Delsarte–Yudin and Cohn–Woo three-point bounds for 26 axes on ℝP⁴ with the Yukawa repulsion exp(−2r)/r

N = 26 undirected axes in ℝ⁵ act as classical particles. Two at an angle θ have the distance r = sin θ. The energy E sums exp(−2r)/r over all 325 pairs, and E₀ is its minimum.

Bounds are rounded outwards (lower ones down, upper ones up). The percentages that pairs and triples leave or close come from the printed bounds.

Write exp(−2r)/r as f(t), with t = cos²θ. The zonal polynomials of ℝP⁴ are P₁ = (5t − 1)/4, P₂ = (21t² − 14t + 1)/8, P₃ = (429t³ − 495t² + 135t − 5)/64, P₄ = (2431t⁴ − 4004t³ + 2002t² − 308t + 7)/128, … By the addition theorem, each structure factor S_k = 1 + (1/13) Σ_pairs P_k(t) is a sum of squares. For h = Σ c_k P_k,
E = 338 c₀ − 13 h(1) + Σ_pairs (f − h) + 13 Σ_(k≥1) c_k S_k,
so E₀ ≥ 338 c₀ − 13 h(1) if h ≤ f and c₁, c₂, … ≥ 0.

Where should h touch f? The uniform moments are ⟨t^j⟩ = 1/5, 3/35, 1/21, … If S₁ to S_m vanished, a particle's 25 partners would have Σ t^j = 26⟨t^j⟩ − 1 = 21/5, 43/35, 5/21, … up to j = m. Rule m, the Gauss or Radau quadrature for these sums, puts w partners at each root t of a polynomial. As f's derivatives are nonnegative, its Hermite interpolant there is an h ≤ f. Each has c_k ≥ 0, and proves E₀ ≥ 13 Σ w f. The last column is the rule's own 1 + Σ w P_(m+1)(t), which no real configuration can make negative. All entries are calculated from the unrounded t and w.
m | polynomial | t (w) | f(t) | lower bound | S_(m+1)
1 | 125t − 21 | 0.168 (25) | 0.1769 | 57.48 | −1.4
2 | t(147t − 43) | 0 (10.64), 0.293 (14.36) | 0.1353, 0.2211 | 59.989 | 0.81
At m = 3, 231t² − 14t − 9 has a root outside (0, 1). Rule 2 has S₄ = 2.2, S₅ = −0.17, S₆ = 1.4, S₇ = 1.1, S₈ = 0.89. Imposing S_k ≥ 0 up to k = 14 gives 60.018.

For an explicit h of degree 2, round the nodes to 0, 0.3, 0.3 (doubled where h is tangent). Calculated unrounded and shown to 5 decimals, f's divided differences are
order 0: 0.13534, 0.22425, 0.22425
order 1: 0.29639, 0.42821
order 2: 0.43941
h = 0.13534 + 0.29639t + 0.43941t(t − 0.3)
= 0.13534 + 0.16457t + 0.43941t²
= 0.20591 + 0.36601 P₁ + 0.16739 P₂.
Here f − h = t(t − 0.3)² f⁽³⁾(ξ)/6 ≥ 0, h(1) = 0.73931 and E₀ ≥ 59.98.

Could real particles follow rule 2? Call its shells A, B. The polynomials ℓ_a = Σ ℓ_ak P_k that are 1 on shell a and 0 on the others are 0.3163 − 2.7349 P₁, 0.6837 + 2.7349 P₁. Sums of their products would be uniform averages, so a pair in shell c, at t, would carry 26 Σ ℓ_ak ℓ_bk P_k(t)/n_k − ℓ_a(1)δ_bc − ℓ_b(1)δ_ac triangles with the other sides a and b, where n_k = 1, 14 counts harmonics. The table uses the unrounded t and ℓ.
ab on c | Gram determinant (best signs) | count
AA on A | 1 | 3.965
AB on A | 0.707 | 5.676
BB on A | 0.415 | 8.682
AA on B | 0.707 | 4.207
AB on B | 0.415 | 6.435
BB on B | 0.439 | 6.924
The counts aren't all integers.

For three distinct particles x, y, z let u = x·y, v = x·z, p = y·z − uv and q = (1 − u²)(1 − v²). The zonal polynomials of the azimuths about x become Q₀ = 1, Q₁ = p, Q₂ = (4p² − q)/3, Q₃ = 2p³ − pq, Q₄ = (16p⁴ − 12p²q + q²)/5, Q₅ = (16p⁵ − 16p³q + 3pq²)/3, … Averaged over triples, for i, j of the parity of k, M_k[i, j] = 24⟨u^i v^j Q_k⟩ + ⟨u^(i+j) (1 − u²)^k⟩ is positive semidefinite, by the same addition theorem, and the Gram determinant requires q ≥ p². A semidefinite program adds this up to total degree D, and interval arithmetic verifies its bound.
D | moments | nearest shells t (w) with w > 0.06, uncertified | lower bound | seconds
8 | 14 | 0.01 (11.1), 0.3 (13.9) | no gain | 0.3
12 | 33 | 0 (9.7), 0.08 (1.7), 0.3 (13.4), 0.39 (0.2) | 60.036 | 0.3
16 | 63 | 1×10⁻⁵ (7.9), 0.05 (3.6), 0.18 (1.3), 0.31 (12.3) | 60.086 | 0.7
20 | 107 | 8×10⁻⁵ (8.8), 0.06 (1.6), 0.13 (2.3), 0.31 (12), 0.39 (0.3) | 60.095 | 2.9
24 | 168 | 0.003 (9.8), 0.13 (3.2), 0.31 (12) | 60.096 | 26

The best of 1000 numerical descents has, numerically, 8 kinds of site, with t from 0 to 0.411. Its verified energy gives 60.096 ≤ E₀ ≤ 60.221. Random positions average 75.21, so the correlation energy (the amount that the upper bound saves) is 14.99. Pairs alone leave 1.4% of the correlation energy. Triples close 0% of that at D = 8, 8.9% at D = 12, 33.5% at D = 16, 37.9% at D = 20 and 38.4% at D = 24, leaving 0.83%.

At D = 16 the gain over pairs (uncertified) falls to 87% without q ≥ p², 95% without M₀, 32% without M₁, 9% without M₂, 26% without M₃, 74% without M₄ and 61% without M₅. These tests don't cover the other constraints. At D = 24, S₁ to S₆ are 0.00019, 0.0052, 0.91, 2.0, 0.16, 1.2 in the relaxed optimum and 0.00032, 0.015, 0.99, 1.8, 0.42, 1.1 in the trial. On the trial, the certificate's slack comes from M₅ (31%), penalized triangles (26%), M₂ (17%), M₄ (11%), M₃ (8%) and smaller terms (7%). No pair's slack can exceed the gap, so interval bounds on it show that a ground state has every r ≥ 0.23.